²³O in the p1/2–s1/2–d5/2 shell model with a Gaussian force

²³O is modelled as two protons and nine neutrons outside an inert ¹²C core, in the finite basis of the orbits 0p1/2, 1s1/2 and 0d5/2 at ε = 0, 3.1 and 3.9 MeV. They interact only through the force v exp(−r₁₂²/(0.8 b)²), for oscillator orbitals of length b, with v = −48, −32, 16 and 80 MeV in triplet-even, singlet-even, triplet-odd and singlet-odd states. Bound the ground-state energy E, the lowest of 76 levels.

Bounds are rounded outwards (lower ones down, upper ones up). Gaps come from the printed numbers, and each set of other percentages is rounded to sum to 100%.

Diagonal elements of the interaction V, in MeV:
p1/2–p1/2, J = 0, 1: −0.91, −1.94
p1/2–s1/2, J = 0, 1: −2.72, −0.88 (T = 0) and 0.56, −0.23 (T = 1)
p1/2–d5/2, J = 2, 3: −2.29, −1.80 (T = 0) and 0.40, −0.81 (T = 1)
s1/2–s1/2, J = 0, 1: −1.65, −2.47
s1/2–d5/2, J = 2, 3: 0.20, −2.08 (T = 0) and −0.70, 0.34 (T = 1)
d5/2–d5/2, J = 0…5: −1.64, 0.02, −0.29, −0.71, −0.10, −2.24
Between J = 0 pairs in p1/2, s1/2, d5/2, V ≈ [−0.91, −0.35, −1.45; −0.35, −1.65, −0.61; −1.45, −0.61, −1.64].

Average over all determinants of protons (p1/2)², neutrons (p1/2)² (s1/2)² (d5/2)⁵. Pair counts times means of the unrounded V, isospin 0 then 1, are 3·(−1.9359) + 3·(−0.9134) for p1/2–p1/2, 2·(−1.3427) + 6·(−0.0348) for p1/2–s1/2, 5·(−2.0001) + 15·(−0.3069) for p1/2–d5/2, 1·(−1.6464) for s1/2–s1/2, 10·(−0.0886) for s1/2–d5/2 and 10·(−0.2681) for d5/2–d5/2. With Σε = 25.7, this centroid gives E ≤ −5.55.

H is the sum over 55 pairs of V + (ε₁ + ε₂)/10, whose lowest eigenvalues, with their (J, T), are at least −2.941 (1⁺, 0), −2.620 (0⁺, 1), −2.411 (0⁻, 0) and −1.898 (2⁻, 0). So E ≥ 55·(−2.941) ≥ −161.76. By Sasaki's bound one pair state holds at most (11 − 1)/2 = 5 pairs, so filling the multiplets gives E ≥ 15·(−2.941) + 15·(−2.620) + 5·(−2.411) + 20·(−1.898) ≥ −133.43.

Minimizing ⟨H⟩ over two-body density matrices that obey necessary conditions gives a lower bound. Coupled to good angular momentum, the matrix has 30 entries, with ⟨T²⟩ ≥ 63/4. D, Q and G require ⟨O†O⟩ ≥ 0 for O = aa, a†a† and a†a, and T1 and T2 require ⟨O†O + OO†⟩ ≥ 0 for a†a†a† and a†a†a, in blocks labelled by the rank, parity and isospin of O. Where a row's optimum clearly violates a block not yet imposed, one is named. The last row gives up isospin averaging, to fix exactly Z = 2 valence protons.
conditions | blocks, largest size | E ≥ | gap | violated eigenvalue | time
D | 16, 3 | −147.261 | 4376% | G(1⁺, 0): −6.9 | 20 ms
DQ | 32, 3 | −90.399 | 2615% | G(1⁺, 0): −3.4 | 30 ms
DG | 36, 3 | −11.743 | 180% | Q(1⁺, 0): −0.17 | 30 ms
DQG | 52, 3 | −10.191 | 132% | T2(5/2⁺, 1/2): −0.20 | 40 ms
+T1 | 75, 8 | −8.012 | 65% | T2(5/2⁺, 1/2): −0.052 | 80 ms
+T2 | 102, 24 | −7.675 | 54% | – | 0.2 s
+sharp Z | 110, 48 | −5.931 | 0.37% | – | 2 s
From above, Hartree–Fock (0.1 s) gives −5.572 and diagonalization in the better parity sector (43 states, 20 ms) gives −5.919. So −5.931 ≤ E ≤ −5.919 MeV, with the lower bound from the +sharp Z row, whose own certificate isn't printed. Gaps to that upper bound are shares of 3.23 MeV, the depth of V's lowest eigenvalue.

In the trial state, the DQG certificate's squares make up its gap of 4.272 MeV (G 63%, Q 31%, D 6%). Of its 20 G blocks, these matter most. Listed, from unrounded values, are the lowest eigenvalue at the DQ optimum, the MeV lost if the block is dropped, its squares' value in the trial state, and the main transitions in its leading square.
block | eigenvalue | loss | value | transitions
(3⁺, 0) | −3.41 | 4.3 | 0.47 | 65% d5/2→d5/2, 21% d5/2→s1/2, 14% s1/2→d5/2
(1⁺, 0) | −3.41 | 4.0 | 0.54 | 68% d5/2→d5/2, 22% s1/2→s1/2, 10% p1/2→p1/2
(2⁻, 0) | −2.74 | 0.76 | 0.39 | 88% d5/2→p1/2, 12% p1/2→d5/2
(3⁻, 0) | −2.74 | 0.65 | 0.61 | 76% d5/2→p1/2, 24% p1/2→d5/2
(1⁺, 1) | −0.81 | 0.20 | 0.33 | 79% p1/2→p1/2, 12% s1/2→s1/2, 9% d5/2→d5/2
(1⁻, 0) | −2.70 | 0.19 | 0.15 | 79% s1/2→p1/2, 21% p1/2→s1/2
(2⁺, 0) | −3.35 | 0.11 | 0.08 | 52% d5/2→s1/2, 33% s1/2→d5/2, 15% d5/2→d5/2
(0⁻, 1) | −0.64 | 0.013 | 0.08 | 72% s1/2→p1/2, 28% p1/2→s1/2

The orbits' occupations (uncertified), and the number of pairs in the fullest J = 0 isotriplet, with I the total spin:
optimum | p1/2 | s1/2 | d5/2 | pairs | ⟨I²⟩
DQ | 2.73 | 2.11 | 6.16 | 36.24 | −374.5
DQG | 3.17 | 2.09 | 5.74 | 2.79 | 0.0
+T1 | 3.56 | 2.02 | 5.42 | 2.69 | 0.1
+T2 | 3.76 | 2.02 | 5.22 | 2.84 | 0.3
Hartree–Fock | 4.00 | 1.00 | 6.00 | 3.00 | 0.8
diagonalization | 3.94 | 2.00 | 5.06 | 2.94 | 8.8
The +T2 optimum is still no state, as an odd number of nucleons has ⟨I²⟩ ≥ 3/4.

The lowest level of each of these spins, with the same H, has these two lower bounds and upper bound:
I | DQG | +T2, proton number fixed exactly | E ≤
1/2 | −10.19 | −5.78 | −5.77
3/2 | −10.13 | −5.85 | −0.02
5/2 | −9.99 | −5.94 | −5.91
7/2 | −9.73 | −4.40 | −0.86
9/2 | −9.33 | −2.36 | 0.13
11/2 | −8.77 | 0.14 | 0.15
13/2 | −7.94 | 6.69 | 6.70
Above the I = 5/2 level, I = 1/2 lies at 0.13 to 0.17, I = 7/2 lies at 1.51 to 5.08 and I = 3/2 lies at 0.06 to 5.92 MeV, and I = 9/2, 11/2 and 13/2 lie above it too.